A waveguide of width 4 with two bulges

x | 0 | 1 | 7 | 11 | 12 | 14 | 18 | 24 | 28 | 30
ceiling | 4 | 6 | 5 | 9 | 9 | 8 | 9 | 8 | 7 | 7
floor | 0 | 1 | 2 | 3 | 3 | 2 | 3 | 1 | 2 | 3

Two hard walls run straight between these heights, and level beyond them. Bound the eigenvalues λₙ of −∇² below the continuum.

Bounds are rounded outwards (lower ones down, upper ones up), and all levels with the potential V are rounded down. Gaps and percentages come from the printed numbers.

The continuum's edge is π²/16 = 0.6168503. A cross-section of width w costs at least V = π²/w², so the lowest level of −f″ + Vf is a lower bound. Trial states f(x) times the local transverse ground state instead see W = V + (π²(a² + ab + b²)/3 + (a − b)²/4)/w², where a and b are the floor's and ceiling's slopes. So every level of −f″ + Wf is an upper bound (Born–Huang).

x | w | a, b | Ww²
0 to 1 | 4 to 5 | 1, 2 | 10π²/3 + 1/4 = 33.15
1 to 7 | 5 to 3 | 1/6, −1/6 | 109π²/108 + 1/36 = 9.989
7 to 11 | 3 to 6 | 1/4, 1 | 23π²/16 + 9/64 = 14.33
11 to 12 | 6 | 0, 0 | π² = 9.870
12 to 14 | 6 | −1/2, −1/2 | 5π²/4 = 12.34
14 to 18 | 6 | 1/4, 1/4 | 17π²/16 = 10.49
18 to 24 | 6 to 7 | −1/3, −1/6 | 115π²/108 + 1/144 = 10.52
24 to 28 | 7 to 5 | 1/4, −1/4 | 49π²/48 + 1/16 = 10.14
28 to 30 | 5 to 4 | 1/2, 0 | 13π²/12 + 1/16 = 10.75

At the energy edge − κ², the solution that decays on the left starts with f′/f = κ. By Sturm, a level lies lower exactly if f has a node or ends with f′/f < −κ. In unit steps, integrate with each step's least V at κ = 0.6, and with its largest W at κ = 0.56. The integration carries unrounded values.

to x | w there | least V | f′/f | largest W | f′/f
1 | 5 | 0.395 | 0.465 | 2.072 | 1.256
2 | 14/3 | 0.395 | 0.413 | 0.459 | 0.640
3 | 13/3 | 0.453 | 0.431 | 0.532 | 0.534
4 | 4 | 0.526 | 0.485 | 0.624 | 0.556
5 | 11/3 | 0.617 | 0.563 | 0.743 | 0.633
6 | 10/3 | 0.734 | 0.656 | 0.899 | 0.740
7 | 3 | 0.888 | 0.764 | 1.110 | 0.870
8 | 15/4 | 0.702 | 0.691 | 1.592 | 1.105
9 | 9/2 | 0.487 | 0.551 | 1.019 | 0.888
10 | 21/4 | 0.358 | 0.423 | 0.708 | 0.698
11 | 6 | 0.274 | 0.310 | 0.520 | 0.545
12 | 6 | 0.274 | 0.250 | 0.274 | 0.333
13 | 6 | 0.274 | 0.214 | 0.343 | 0.280
14 | 6 | 0.274 | 0.191 | 0.343 | 0.250
15 | 6 | 0.274 | 0.175 | 0.291 | 0.190
16 | 6 | 0.274 | 0.164 | 0.291 | 0.150
17 | 6 | 0.274 | 0.155 | 0.291 | 0.120
18 | 6 | 0.274 | 0.150 | 0.291 | 0.096
19 | 37/6 | 0.260 | 0.132 | 0.292 | 0.077
20 | 19/3 | 0.246 | 0.107 | 0.277 | 0.047
21 | 13/2 | 0.234 | 0.076 | 0.262 | 0.005
22 | 20/3 | 0.222 | 0.038 | 0.249 | −0.050
23 | 41/6 | 0.211 | −0.008 | 0.237 | −0.125
24 | 7 | 0.201 | −0.065 | 0.225 | −0.235
25 | 13/2 | 0.201 | −0.130 | 0.240 | −0.394
26 | 6 | 0.234 | −0.177 | 0.282 | −0.690
27 | 11/2 | 0.274 | −0.194 | 0.335 | −2.079
28 | 5 | 0.326 | −0.156 | 0.406 | node
29 | 9/2 | 0.395 | −0.028 | 0.531 | –
30 | 4 | 0.487 | 0.191 | 0.672 | –

The first ends above −0.6 with no node, so no level is below 0.2568. The second has a node, so λ₁ ≤ 0.3033. These and finer steps give these levels, where with V only the first is a bound:

step | levels with V | with W
1 | 0.2624, 0.3337, 0.4282, 0.5409, 0.5593 | 0.2948, 0.3822, 0.5020
1/4 | 0.2680, 0.3400, 0.4413, 0.5597, 0.5821 | 0.2879, 0.3749, 0.4875, 0.60959
1/32 | 0.2697, 0.3420, 0.4453, 0.5651, 0.5893 | 0.2860, 0.3729, 0.4836, 0.6054

Cutting off a lead 1.5 widths down with a Robin wall of coefficient κ leaves a tail that costs at least its threshold minus κ². So λₙ is at least the smaller of that and the cut region's n-th level, which finite elements bound by Lehmann–Goerisch. The same functions, with tails that decay at the rate κ, give upper bounds. Binding is the edge minus the upper bound.

n | κ | lower | upper | binding/edge | gap/binding
1 | 0.5793 | 0.281148 | 0.281149 | 54.4% | 0.00030%
2 | 0.5075 | 0.359229 | 0.359230 | 41.8% | 0.00039%
3 | 0.3868 | 0.467178 | 0.467180 | 24.3% | 0.0013%
4 | 0.1595 | 0.591401 | 0.591403 | 4.13% | 0.0079%

Neumann cuts at x = 0 and 30 leave level 5 at or above 0.6634, so exactly four levels lie below the edge. Of the binding energies of the first four, in steps of 1/32, V gives 103%, 107%, 115% and 203%, and W gives 99%, 95%, 89% and 45%. The stepped V also has one spurious level.